Casimir bounds for spins 3/2 on a polyhedron of 9 triangles and 3 pentagons

All 11 sites have spin s = 3/2. H = Σ J Sᵢ·Sⱼ over 21 bonds:
J = 1 on 1–2, 1–8, 3–4, 3–7, 3–10, 4–5, 6–7, 6–10, 6–11, 7–8, 8–10, 9–11
J = −1 on 1–10, 2–3, 2–10, 4–10, 5–6, 5–10, 8–9, 9–10, 10–11
Bound E₀, the lowest of its 4,194,304 energies, by splitting H into solvable pieces.

Bounds are rounded outwards (lower ones down, upper ones up). Gaps, the slack and its shares come from the printed numbers.

If H is a sum of pieces, E₀ is at least the sum of their lowest eigenvalues. S(A) sums the spins on the sites A, so S(A)² = Σ s(s+1) + 2Σ Sᵢ·Sⱼ. Two such spins of sizes a and b, coupled to c (written a ⊗ b → c), have S(A)·S(B) = [c(c+1) − a(a+1) − b(b+1)]/2. Images are under the 3 symmetries generated by (1 4 11)(2 5 9)(3 6 8).

Minimizing each bond, E₀ ≥ −12×(3/2)×(3/2 + 1) − 9×(3/2)×(3/2) = −65.25. That would need S₃·S(4,7,10) = −3×3.75 = −11.25, below its minimum −8.25.

A star is a site with some of its neighbours. A linear program shares the couplings among stars:
  S₇·S(3,6,8) ≥ −(3/2)×(9/2 + 1) = −8.25
  S₁₀·S(3,6,8) ≥ −(3/2)×(9/2 + 1) = −8.25
  S₁·S(2,8) ≥ −(3/2)×(3 + 1) = −6; likewise S₄·S(3,5) and S₁₁·S(6,9)
  −S₁·S₁₀ ≥ −(3/2)×(3/2) = −2.25; likewise S₄·S₁₀ and S₁₀·S₁₁
  −S₂·S₃ ≥ −(3/2)×(3/2) = −2.25; likewise S₅·S₆ and S₈·S₉
  −S₂·S₁₀ ≥ −(3/2)×(3/2) = −2.25; likewise S₅·S₁₀ and S₉·S₁₀
So E₀ ≥ −8.25 − 8.25 − 3×6 − 3×2.25 − 3×2.25 − 3×2.25 = −54.75. Triangles such as S(1,2,10)² gain nothing. Bicliques such as S(7,10)·S(3,6,8) gain nothing.

S(A)², S(B)² and S(A)·S(B) commute, so mixed pieces are solvable too, bonded or not:
  −(12/47) S(1,2)·S(3,4,10) + (17/94) S(1,2)² + (5/94) S(3,4,10)² is least at 3 ⊗ 9/2 → 15/2: −(12/47)×(27/2) + (17/94)×12 + (5/94)×(99/4) = 15/376 [3 images]
  (24/47) S₃·S(1,4,7,10) ≥ −(24/47)×(3/2)×(6 + 1) = −252/47; likewise S₆·S(4,7,10,11) and S₈·S(1,7,10,11)
  −(15/47) S₂·S(3,8,10) + (9/94) S(3,8,10)² is least at 3/2 ⊗ 5/2 → 4: −(15/47)×(15/4) + (9/94)×(35/4) = −135/376 [3 images]
  −(12/47) S₃·S(1,2,8) + (6/47) S(1,2,8)² is least at 3/2 ⊗ 3/2 → 3: −(12/47)×(9/4) + (6/47)×(15/4) = −9/94 [3 images]
  (23/47) S₇·S(3,6,8) + (3/94) S(3,6,8)² is least at 3/2 ⊗ 9/2 → 3: (23/47)×(−33/4) + (3/94)×(99/4) = −1221/376
  −(20/47) S₁₀·S(1,2,4) + (6/47) S(1,2,4)² is least at 3/2 ⊗ 5/2 → 4: −(20/47)×(15/4) + (6/47)×(35/4) = −45/94 [3 images]
  (6/47) S₁·S(2,8) + (3/94) S(2,8)² is least at 3/2 ⊗ 3 → 3/2: (6/47)×(−6) + (3/94)×12 = −18/47 [3 images]
  −(8/47) S₂·S₃ ≥ −(8/47)×(3/2)×(3/2) = −18/47; likewise S₅·S₆ and S₈·S₉
Pairs in several pieces get their full J: 17/47 + 2×12/47 + 6/47 = 1 on 1–2; 24/47 − 2×12/47 = 0 on 1–3; 12/47 − 12/47 = 0 on 1–4, 1–9; 24/47 + 12/47 + 6/47 + 5/47 = 1 on 1–8; 5/47 − 12/47 − 2×20/47 = −1 on 1–10; −8/47 − 2×12/47 − 15/47 = −1 on 2–3; 12/47 + 3/47 − 15/47 = 0 on 2–8; −12/47 − 15/47 − 20/47 = −1 on 2–10; 9/47 + 3/47 − 12/47 = 0 on 3–6; 24/47 + 23/47 = 1 on 3–7; 24/47 + 2×9/47 + 5/47 = 1 on 3–10 (and pairs equivalent by symmetry). Subtract the squares' s(s+1) terms, (471/94)×(15/4) = 7065/376. So E₀ ≥ 3×15/376 − 3×252/47 − 3×135/376 − 3×9/94 − 1221/376 − 3×45/94 − 3×18/47 − 3×18/47 − 7065/376 = −8103/188.

Any state's mean energy bounds E₀ from above. A collinear state with 2, 3, 5, 6, 8, 9 down frustrates 2–10, 5–10, 9–10 and gives −18×2.25 + 3×2.25 = −33.75. In a coupled state Sᵢ acts as gᵢS(A) (projection theorem), with g = 1 at first. Joining A to B adds the energy K times the product S(A)·S(B), where K = Σ J gᵢgⱼ over the bonds between them:
  Align S(3,6,8) to 9/2: g = 1/3.
  Align S(4,7,11) to 9/2: g = 1/3.
  Align S(5,9) to 3: g = 1/2.
  S(3,6,8) with S₁₀, 9/2 ⊗ 3/2 → 3: product (12 − 24.75 − 3.75)/2 = −8.25, K = 3×1×(1/3) = 1, energy −8.25; g scales by (24.75 − 8.25)/12 = 11/8 and −3/8.
  S(3,6,8,10) with S(5,9), 3 ⊗ 3 → 6: product (42 − 12 − 12)/2 = 9, K = −2×1×(11/24)×(1/2) − 2×1×(−3/8)×(1/2) = −1/12, energy −0.75; g scales by 1/2 and 1/2.
  S(3,5,6,8,9,10) with S(4,7,11), 6 ⊗ 9/2 → 3/2: product (3.75 − 42 − 24.75)/2 = −31.5, K = 5×1×(11/48)×(1/3) + 2×1×(1/4)×(1/3) − 2×1×(−3/16)×(1/3) = 97/144, energy −679/32; g scales by (42 − 31.5)/3.75 = 14/5 and −9/5.
  S₂ with S(3…11), 3/2 ⊗ 3/2 → 3: product (12 − 3.75 − 3.75)/2 = 2.25, K = −1×(77/120) − 1×(−21/40) = −7/60, energy −0.2625; g scales by 1/2 and 1/2.
  S₁ with S(2…11), 3/2 ⊗ 3 → 3/2: product (3.75 − 3.75 − 12)/2 = −6, K = 1×(1/2) + 1×(77/240) − 1×(−21/80) = 13/12, energy −6.5.
So E₀ ≤ −8.25 − 0.75 − 679/32 − 0.2625 − 6.5 = −5917/160, with S = 3/2.

method | certified E₀ | relative gap to −38.762
21 bonds | ≥ −65.250 | 68%
+ 563 stars | ≥ −54.750 | 41%
+ 9 triangles | ≥ −54.750 | 41%
+ 13 bicliques | ≥ −54.750 | 41%
22 pieces as above | ≥ −43.102 | 11%
best mixed pieces found on pairs, ≤ 6 connected sites, stars or bicliques (0.2 s) | ≥ −42.907 | 11%
SDP, ⟨O†O⟩ ≥ 0 for O linear in the spins (19 moments, <0.1 s) | ≥ −56.251 | 45%
SDP, O quadratic (533 moments, 0.5 s) | ≥ −39.024 | 0.68%
collinear | ≤ −33.750 | 13%
coupled | ≤ −36.981 | 4.6%
matrix-product state (80 multiplets kept, S = 3/2, 2 s) | ≤ −38.762 | 0

Uncertified ⟨Sᵢ·Sⱼ⟩, averaged over images, in the matrix-product state (coupled state in brackets): −3.03 (−2.75) on 1–2, −2.52 (−2.25) on 1–8, 1.93 (1.84) on 1–10, 1.95 (1.86) on 2–3, −1.81 (−1.52) on 2–10, −2.59 (−2.41) on 3–7, −2.71 (−2.75) on 3–10. The last split's slack, −38.762 + 43.102 = 4.34, divides among its pieces by how far their means in that state (from unrounded correlations) exceed their minima:
piece | mean | minimum | share with images
−(12/47) S(1,2)·S(3,4,10) + (17/94) S(1,2)² + (5/94) S(3,4,10)² | 0.56 | 15/376 | 36%
(24/47) S₃·S(1,4,7,10) | −5.08 | −252/47 | 19%
−(20/47) S₁₀·S(1,2,4) + (6/47) S(1,2,4)² | −0.246 | −45/94 | 16%
−(12/47) S₃·S(1,2,8) + (6/47) S(1,2,8)² | 0.03 | −9/94 | 9%
−(15/47) S₂·S(3,8,10) + (9/94) S(3,8,10)² | −0.236 | −135/376 | 9%
(23/47) S₇·S(3,6,8) + (3/94) S(3,6,8)² | −3.03 | −1221/376 | 5%
−(8/47) S₂·S₃ | −0.331 | −18/47 | 4%
(6/47) S₁·S(2,8) + (3/94) S(2,8)² | −0.339 | −18/47 | 3%
Rounding makes the shares total 101%.